Rotational levels of ⁷⁴Ge³²S up to J = 80

For the ¹Σ⁺ state of ⁷⁴Ge³²S, let ρ = r/(2.029 Å) > 0 be the scaled bond length and z = 1 − 1/ρ. At rotational quantum number J, in cm⁻¹,

H_J = 0.1835(−d²/dρ² + J(J + 1)/ρ²) + V, V = 452200z² − 461000z³ − 591000z⁴ − 616000z⁵ + 23000000z⁶.

The constant B = 0.1835 belongs to the reduced mass 22.319 u. V was fitted to CCSD(T)/def2-TZVPP energies from 1.83 to 2.31 Å (rms error 2 cm⁻¹ about its unrounded minimum) and made to keep a single well outside that range; the rounded numbers define H_J.

Bound the lowest eigenvalue E(J) for J ≤ 80, and the rotational constant B₀ = 0.1835⟨1/ρ²⟩ of the J = 0 state. All claims are about this model, not about experiment.

Bounds, including the coefficients of linear ones, the range of B₀'s percentage change and any figure marked "at least", are rounded outwards (lower ones down, upper ones up). Gaps and percentages come from the printed numbers.

By Sturm's theorem V ≥ 368800(z − 0.0002)² − 0.08 for all z < 1. The right side is Kratzer's potential, 368800/ρ² − 737452.5/ρ + 368652.4. Its 1/ρ² term joins the centrifugal one, leaving a Coulomb problem at any J. With g = 368800/0.1835 = 2009809.26 and n = ½ + √(g + (J + ½)²),

E(J) ≥ 368800·0.9998²·(1 − g/n²) − 0.08.

At J = 0, n = 1418.177507 and E ≥ 259.8; at J = 80, n = 1420.461096 and E ≥ 1443.4. The curve 369000(z − 0.0003)² − 1, also under V and with its own g = 2010899.18, gives a lower bound β on the next level when n is raised by 1.

Trial functions ρ^p exp(−bρ) have rational moments. For J = 0 take p = 1567.8 and b = 1566, so that (3135.6 − k)⟨zᵏ⁺¹⟩ = (3.6 − 2k)⟨zᵏ⟩ + k⟨zᵏ⁻¹⟩ and ⟨z⟩ = 0.00115, ⟨z²⟩ = 0.0003196060, ⟨z³⟩ = 6.920×10⁻⁷, ⟨z⁴⟩ = 3.055×10⁻⁷, ⟨z⁵⟩ = 4.55×10⁻¹⁰ and ⟨z⁶⟩ = 4.87×10⁻¹⁰. The kinetic energy is 0.1835·1566²/3134.6 = 143.5613 and ⟨V⟩ = 144.5258 − 0.3190 − 0.1806 − 0.0003 + 0.0112. The sum ε, rounded up below, is an upper bound, and with the variance σ² Temple's lower bound is ε − σ²/(β − ε).

J | Kratzer's bound | p | b | ε | σ² | β | Temple's bound
0 | 259.8 | 1567.8 | 1566 | 287.599 | 41.8 | 777.9 | 287.513
20 | 336.8 | 1568 | 1566 | 364.507 | 41.7 | 854.7 | 364.421
40 | 560.1 | 1566.8 | 1564 | 587.756 | 41.8 | 1077.5 | 587.670
60 | 929.2 | 1564.1 | 1560 | 956.911 | 42.4 | 1445.8 | 956.823
80 | 1443.4 | 1563.9 | 1558 | 1471.246 | 42.2 | 1958.7 | 1471.159

At J = 80 the gap between the bounds, relative to the rotational energy 1184, is 2.4% with Kratzer's curve (200 ms) and 0.0073% with Temple's (60 ms, given β). Mixing in the powers ρ^(p−2) to ρ^(p+2) gives [1471.221198, 1471.221217], or 1.6×10⁻⁶% (3 ms, given β, p and b), and with ρ^(p−4) to ρ^(p+4) the gap is 8.4×10⁻⁸% (6 ms). Those nine functions give 287.574113 ≤ E(0) ≤ 287.574114, 364.481877 ≤ E(20) ≤ 364.481878, 587.731350 ≤ E(40) ≤ 587.731351, 956.885627 ≤ E(60) ≤ 956.885628 and 1471.221213 ≤ E(80) ≤ 1471.221214.

H_J is linear in λ = J(J + 1), so E is a minimum of linear functions and concave in λ. It lies above the chord from λ = 0 to 6480, and below the line given by the J = 0 trial function, whose ⟨1/ρ²⟩ is 3132²/(3135.6·3134.6). For all 81 values of J at once,

287.574 + 0.182661λ ≤ E(J) ≤ 287.599 + 0.183138λ.

At J = 40 (λ = 1640) this reads 587.13804 ≤ E ≤ 587.94532. The chord loses 0.59 there, against 28 for Kratzer's curve.

B₀ is the slope at λ = 0, so it lies between the slopes of the chords on either side. The operator is just as well defined for the unphysical λ = ±¼. Thirteen functions give E ≥ 287.5283271706 at λ = −¼, E ≤ 287.5741134394 at 0 and E ≥ 287.6198996986 at ¼, so 0.183145036 ≤ B₀ ≤ 0.183145076. Zero-point motion thus changes the rotational constant of ⁷⁴Ge³²S by −0.1935% to −0.1934%. Dunham's first-order estimate, with ω = 2√(0.1835·452200) and a₁ = −461000/452200 − 2, is B + 3B²(1 + a₁)/ω = 0.183145909, too high by at least 8.3×10⁻⁷.

Concavity also makes the rigid rotor E(0) + B₀λ an upper bound. Its certified excess, beside the usual centrifugal estimate (0.1835²/452200)λ², is:

J | excess | estimate
20 | [0.013150, 0.013169] | 0.0131353
40 | [0.200621, 0.200689] | 0.200276
60 | [0.99931, 0.99947] | 0.99748
80 | [3.13273, 3.13300] | 3.12674

At J = 80 the estimate is too low by at least 0.0059.

Gaps and ratios use the printed bounds unless stated. Intermediate decimals and uncertified values are each rounded from full precision.